Casimir bounds for a Heisenberg magnet in a field on a star with four arms

Site i has spin sᵢ and spin vector Sᵢ (ħ = 1). Enclose the lowest eigenvalue E₀ of
  (a) H = S₁·S₂ + S₁·S₃ + S₁·S₄ + S₁·S₅ − 3Σᵢ Sᵢᶻ, with spin 5/2 on site 1; 1/2 on sites 2, 3, 4 and 5
  (b) H = S₁·S₂ + S₁·S₃ + S₁·S₄ + S₁·S₅ − 6Σᵢ Sᵢᶻ, with all spins 3/2

(a) Giving each term its own lowest eigenvalue, E₀ ≥ −41/2. Larger blocks can do better, and the addition of angular momenta solves some of them.

If the spins of two groups of sites add up to p ≥ q, the scalar product of their spin vectors is at least −q(p + 1). Two groups of sites whose spins add up to p and q have, at total spin S, a scalar product of at least [S(S+1) − p(p+1) − q(q+1)]/2. When a block's field μ equals one of its allowed values of S, S(S+1)/2 − μS is least there. Allowing single bonds to take shares of the field, write H as the sum of the left sides in
  3(−S₂ᶻ) ≥ −3/2
  3(−S₄ᶻ) ≥ −3/2
  3(−S₅ᶻ) ≥ −3/2
  S₁·S₂ ≥ −(1/2)·(7/2) = −7/4
  S₁·S₃ − 3(S₁ + S₃)ᶻ ≥ (12 − 35/4 − 3/4)/2 − 9 = −31/4
  S₁·S₄ ≥ −7/4
  S₁·S₅ ≥ −7/4
The shared terms add up: −1·3 = −3 for S₁ᶻ, S₃ᶻ. So E₀ ≥ −35/2 = −17.5.

Allowing stars (a site with some of its neighbours), write H as the sum of the left sides in
  (1/2)[S₁·(S₂ + S₃ + S₄ + S₅) − (5/2)(S₁ + S₂ + S₃ + S₄ + S₅)ᶻ] ≥ (1/2)[(35/4 − 35/4 − 6)/2 − 25/4] = −37/8
  (1/2)[S₁·(S₂ + S₃ + S₄ + S₅) − (7/2)(S₁ + S₂ + S₃ + S₄ + S₅)ᶻ] ≥ (1/2)[(63/4 − 35/4 − 6)/2 − 49/4] = −47/8
Here 1/2 + 1/2 = 1 for S₁·S₂, S₁·S₃, S₁·S₄, S₁·S₅; −(1/2)·(5/2) − (1/2)·(7/2) = −3 for S₁ᶻ, S₂ᶻ, S₃ᶻ, S₄ᶻ, S₅ᶻ. So E₀ ≥ −21/2 = −10.5.

For an upper bound, take the state with
  S₂ + S₃ + S₄ + S₅ (spin 2) and S₁ coupled to spin 5/2 up, with scalar product −3 and ⟨S₁ᶻ⟩ = 23/14, ⟨S₂ᶻ⟩ = ⟨S₃ᶻ⟩ = ⟨S₄ᶻ⟩ = ⟨S₅ᶻ⟩ = 3/14
In a group of sites at its largest spin p, Sᵢ acts as sᵢ/p times the group's spin, and an inner bond gives sᵢsⱼ. The moments follow from a rule: if spins p and q are coupled to total spin S with Sᶻ = S, the first has the mean z component [S(S+1) + p(p+1) − q(q+1)]/(2S + 2). This gives ⟨H⟩ = −3/4 − 3/4 − 3/4 − 3/4 − 3·(5/2) = −21/2 = −10.5. The bounds meet, so E₀ = −21/2 = −10.5.

(b) Term by term, E₀ ≥ −60.

Allowing single bonds to take shares of the field, write H as the sum of the left sides in
  4(−S₂ᶻ) ≥ −6
  5(−S₃ᶻ) ≥ −15/2
  5(−S₄ᶻ) ≥ −15/2
  4(−S₅ᶻ) ≥ −6
  S₁·S₂ − 2(S₁ + S₂)ᶻ ≥ (6 − 2·(15/4))/2 − 4 = −19/4
  S₁·S₃ − (S₁ + S₃)ᶻ ≥ (2 − 2·(15/4))/2 − 1 = −15/4
  S₁·S₄ − (S₁ + S₄)ᶻ ≥ −15/4
  S₁·S₅ − 2(S₁ + S₅)ᶻ ≥ −19/4
Here −4 − 1·2 = −6 for S₂ᶻ, S₅ᶻ; −5 − 1 = −6 for S₃ᶻ, S₄ᶻ; −1·2 − 1 − 1 − 1·2 = −6 for S₁ᶻ. So E₀ ≥ −44.

Allowing stars, write H as the sum of the left sides in
  (1/2)[S₁·(S₂ + S₃ + S₄ + S₅) − (11/2)(S₁ + S₂ + S₃ + S₄ + S₅)ᶻ] ≥ (1/2)[(143/4 − 15/4 − 42)/2 − 121/4] = −141/8
  (1/2)[S₁·(S₂ + S₃ + S₄ + S₅) − (13/2)(S₁ + S₂ + S₃ + S₄ + S₅)ᶻ] ≥ (1/2)[(195/4 − 15/4 − 42)/2 − 169/4] = −163/8
Here 1/2 + 1/2 = 1 for S₁·S₂, S₁·S₃, S₁·S₄, S₁·S₅; −(1/2)·(11/2) − (1/2)·(13/2) = −6 for S₁ᶻ, S₂ᶻ, S₃ᶻ, S₄ᶻ, S₅ᶻ. So E₀ ≥ −38.

For an upper bound, take the state with
  S₂ + S₃ + S₄ + S₅ (spin 6) and S₁ coupled to spin 11/2 up, with scalar product −5 and ⟨S₁ᶻ⟩ = −5/26, ⟨S₂ᶻ⟩ = ⟨S₃ᶻ⟩ = ⟨S₄ᶻ⟩ = ⟨S₅ᶻ⟩ = 37/26
This gives ⟨H⟩ = −5/4 − 5/4 − 5/4 − 5/4 − 6·(11/2) = −38. The bounds meet, so E₀ = −38.